⁸Li in the p3/2–p1/2 shell model with pairing and quadrupole forces, spin 2

⁸Li is modelled as one proton and three neutrons outside an inert ⁴He core, in the finite basis of the orbits 0p3/2 and 0p1/2 at ε = 0 and 3 MeV. They interact only through isovector pairing of time-reversed states, with G = 1.5 MeV (so that a J = 0 pair in one orbit gains (j + ½)G), and the force −0.7 MeV·(r₁r₂/b²)² P₂(cos θ₁₂) between distinct nucleons, for oscillator orbitals of length b. Bound E, the lowest of the 9 levels with spin I = 2.

After allowing for any numerical error, bounds are rounded outwards (lower ones down, upper ones up). Gaps come from the printed numbers.

Diagonal elements of the interaction V, in MeV:
p3/2–p3/2, J = 0…3: −3.88, −0.17, 0.53, −0.17
p3/2–p1/2, J = 1, 2: −0.88, −0.17 (T = 0) and 0.88, 0.17 (T = 1)
p1/2–p1/2, J = 0, 1: −1.50, 0
Between J = 0 pairs in p3/2, p1/2, V ≈ [−3.88, −3.36; −3.36, −1.50].

Average over all determinants of protons (p3/2)¹, neutrons (p3/2)³. Pair counts times means of the unrounded V, isospin 0 then 1, are 1.875·(−0.175) + 4.125·(−0.208) for p3/2–p3/2. With Σε = 0, this centroid, taken without regard to spin, is −1.19.

H is the sum over 6 pairs of V + (ε₁ + ε₂)/3, whose lowest eigenvalues, with their (J, T), are at least −5.696 (0, 1), −1.198 (1, 0), −0.176 (3, 0) and 0.257 (2, 1). So E ≥ 6·(−5.696) ≥ −34.18. By Yang's bound one pair state holds at most 4·10/(2·12) = 5/3 pairs, so filling the multiplets gives E ≥ 5·(−5.696) + 1·(−1.198) ≥ −29.68.

Minimizing ⟨H⟩ over two-body density matrices that obey necessary conditions gives a lower bound. Coupled to good angular momentum, the matrix has 15 entries, with ⟨I²⟩ = 6 (which fixes the spin only on average) and ⟨T²⟩ ≥ 2. D, Q and G require ⟨O†O⟩ ≥ 0 for O = aa, a†a† and a†a, and T1 and T2 require ⟨O†O + OO†⟩ ≥ 0 for a†a†a† and a†a†a, in blocks labelled by the rank and isospin of O. Where a row's optimum clearly violates a block not yet imposed, one is named. The last row gives up isospin averaging, to fix exactly Z = 1 valence proton.
conditions | blocks, largest size | E ≥ | gap | violated eigenvalue | time
D | 6, 3 | −16.51 | 428% | G(1, 0): −0.46 | 20 ms
DQ | 12, 3 | −16.51 | 428% | G(1, 0): −0.46 | 20 ms
DG | 14, 4 | −8.64 | 157% | T2(3/2, 1/2): −0.14 | 30 ms
DQG | 20, 4 | −8.64 | 157% | T2(3/2, 1/2): −0.14 | 30 ms
+T1 | 27, 5 | −8.21 | 142% | T2(3/2, 1/2): −0.13 | 40 ms
+T2 | 36, 17 | −6.80 | 93% | – | 80 ms
+sharp Z | 40, 33 | −4.62 | 18% | – | 0.2 s
From above, diagonalization (15 states, 20 ms) gives −4.09. So −4.62 ≤ E ≤ −4.09 MeV, with the lower bound from the +sharp Z row, whose own certificate isn't printed. Gaps to that upper bound are shares of 2.90 MeV, the trial state's gain below the centroid.

In the trial state, the DQG certificate's squares make up its gap of 4.55 MeV (G 84%, D 16%). Of its 8 G blocks, these matter most. Listed, from unrounded values, are the lowest eigenvalue at the DQ optimum, the MeV lost if the block is dropped, its squares' value in the trial state, and the main transitions in its leading square.
block | eigenvalue | loss | value | transitions
(1, 0) | −0.46 | 2.2 | 0.86 | 59% p1/2→p3/2, 22% p1/2→p1/2, 14% p3/2→p1/2
(3, 0) | −0.07 | 0.74 | 2.47 | 100% p3/2→p3/2
(2, 0) | −0.26 | 0.36 | 0.46 | 78% p1/2→p3/2, 22% p3/2→p1/2

The orbits' occupations (uncertified), and the number of pairs in the fullest J = 0 isotriplet:
optimum | p3/2 | p1/2 | pairs
DQ | 2.74 | 1.26 | 3.26
DQG | 3.52 | 0.48 | 1.74
+T1 | 3.15 | 0.85 | 1.79
+T2 | 3.56 | 0.44 | 1.46
diagonalization | 3.73 | 0.27 | 0.98

The lowest level of each of these spins, with the same H, has these two lower bounds and upper bound:
I | DQG | +T2, proton number fixed exactly | E ≤
0 | −10.63 | −4.16 | −3.25
1 | −9.99 | −5.23 | −2.22
2 | −8.64 | −4.62 | −4.09
3 | −4.86 | −1.67 | −1.42
4 | 1.79 | 4.04 | 4.06
These figures can't order I = 0 or 1 against I = 2. Above the I = 2 level, I = 3 lies at 2.42 to 3.20 and I = 4 lies at 8.13 to 8.68 MeV.